14 free fermions in a polyomino of 13 squares

A · · · ·
B C · · ·
D E F G H
I J K L M

A to M are unit squares. Spinless fermions fill the lowest 14 levels λₙ of the continuum −∇² in their union, which has hard walls. Bound each level and the total energy. Do these levels obey Pólya's conjecture?

Bounds are rounded outwards (lower ones down, upper ones up), and the levels' ratios to Pólya's bound are rounded down. Gaps and percentages come from the printed bounds.

With area 13, the Li–Yau bound on the sum is 2π×14²/13 ≥ 94.73. Cutting the region into rectangles, and freeing each side that isn't entirely wall, lowers every level. A rectangle's levels are π² times the sum of (half-waves/length)² along x and y:

piece | size | hard on | levels/π²
A | 1×1 | left, right, top | 1 + (1/2)² = 5/4; too high: 1 + (3/2)² = 13/4
BCDEIJ | 2×3 | left, bottom | (1/4)² + (1/6)² = 13/144; (1/4)² + (1/2)² = 5/16; (3/4)² + (1/6)² = 85/144; (1/4)² + (5/6)² = 109/144; (3/4)² + (1/2)² = 13/16; (3/4)² + (5/6)² = 181/144; (1/4)² + (7/6)² = 205/144; (5/4)² + (1/6)² = 229/144; too high: (5/4)² + (1/2)² = 29/16
FGHKLM | 3×2 | right, bottom, top | (1/6)² + (1/2)² = 5/18; (1/2)² + (1/2)² = 1/2; (5/6)² + (1/2)² = 17/18; (1/6)² + 1 = 37/36; (1/2)² + 1 = 5/4; too high: (7/6)² + (1/2)² = 29/18

Hard partitions raise every level:

piece | size | levels/π²
A | 1×1 | 1 + 1 = 2; too high: 1 + 2² = 5
BC | 2×1 | (1/2)² + 1 = 5/4; 1 + 1 = 2; too high: (3/2)² + 1 = 13/4
DEFGHIJKLM | 5×2 | (1/5)² + (1/2)² = 29/100; (2/5)² + (1/2)² = 41/100; (3/5)² + (1/2)² = 61/100; (4/5)² + (1/2)² = 89/100; (1/5)² + 1 = 26/25; (2/5)² + 1 = 29/25; 1 + (1/2)² = 5/4; (3/5)² + 1 = 34/25; (4/5)² + 1 = 41/25; (6/5)² + (1/2)² = 169/100; 1 + 1 = 2; too high: (7/5)² + (1/2)² = 221/100

Crouzeix–Raviart levels μₙ on triangles of diameter at most h give 1/λₙ ≤ 1/μₙ + (0.1893h)² (Liu). This proves λ₁₆ ≥ 20.9, which lets the Lehmann–Goerisch method turn 15 piecewise polynomial Ritz functions into lower bounds. Level by level, there are four lower bounds and two upper ones:

n | ≥ cut | ≥ enclosing 5×4 box | ≥ Liu | ≥ Lehmann | ≤ Ritz | ≤ partitioned
1 | 0.89 | 1.01 | 2.44 | 2.4611 | 2.4612 | 2.87
2 | 2.74 | 2.19 | 3.51 | 3.5277 | 3.5278 | 4.05
3 | 3.08 | 2.86 | 5.23 | 5.2638 | 5.2639 | 6.03
4 | 4.93 | 4.04 | 6.49 | 6.5467 | 6.5468 | 8.79
5 | 5.82 | 4.16 | 8.39 | 8.4746 | 8.4748 | 10.27
6 | 7.47 | 5.94 | 9.66 | 9.7747 | 9.7749 | 11.45
7 | 8.01 | 6.02 | 10.78 | 10.8883 | 10.8884 | 12.34
8 | 9.32 | 6.93 | 11.60 | 11.7301 | 11.7303 | 12.34
9 | 10.14 | 7.13 | 12.54 | 12.7061 | 12.7062 | 13.43
10 | 12.33 | 8.78 | 13.07 | 13.2331 | 13.2333 | 16.19
11 | 12.33 | 9.10 | 14.47 | 14.6829 | 14.6831 | 16.68
12 | 12.40 | 10.26 | 16.21 | 16.4474 | 16.4480 | 19.74
13 | 14.05 | 10.48 | 16.93 | 17.2152 | 17.2156 | 19.74
14 | 15.69 | 11.44 | 19.16 | 19.4968 | 19.5001 | 19.74

Below, bracketing sums the cut and partitioned columns, and the finer Liu row and the last row sum theirs. The other rows are separate runs. Rows with a polynomial degree use Lehmann–Goerisch and Ritz, on meshes that are plain or graded towards the re-entrant corners. Liu's totals are compared with the last upper bound.

method | size | total ≥ | total ≤ | gap/upper | time
bracketing | 3 and 3 pieces | 119 | 174 | 32% | –
Liu, h = 0.50 | 294 edges | 127.1 | – | 17% | 40 ms
Liu, h = 0.13 | 4920 edges | 150.4 | – | 1.3% | 0.6 s
degree 2 | 87 functions | no bound, as Ritz value 15 is 23.44 | 160.7 | – | 7 ms
degree 3 | 208 functions | 148.5 | 153.2 | 3.1% | 30 ms
degree 3, graded | 412 functions | 150.4 | 152.9 | 1.6% | 40 ms
degree 5, graded | 1766 functions | 152.4485 | 152.4544 | 0.0039% | 0.1 s

Pólya's λₙ ≥ 4πn/13 holds for all 14: in order, the levels are at least 2.54, 1.82, 1.81, 1.69, 1.75, 1.68, 1.60, 1.51, 1.46, 1.36, 1.38, 1.41, 1.36, 1.44 times as high. Summed, it would give 101.4, or 67% of the last upper bound.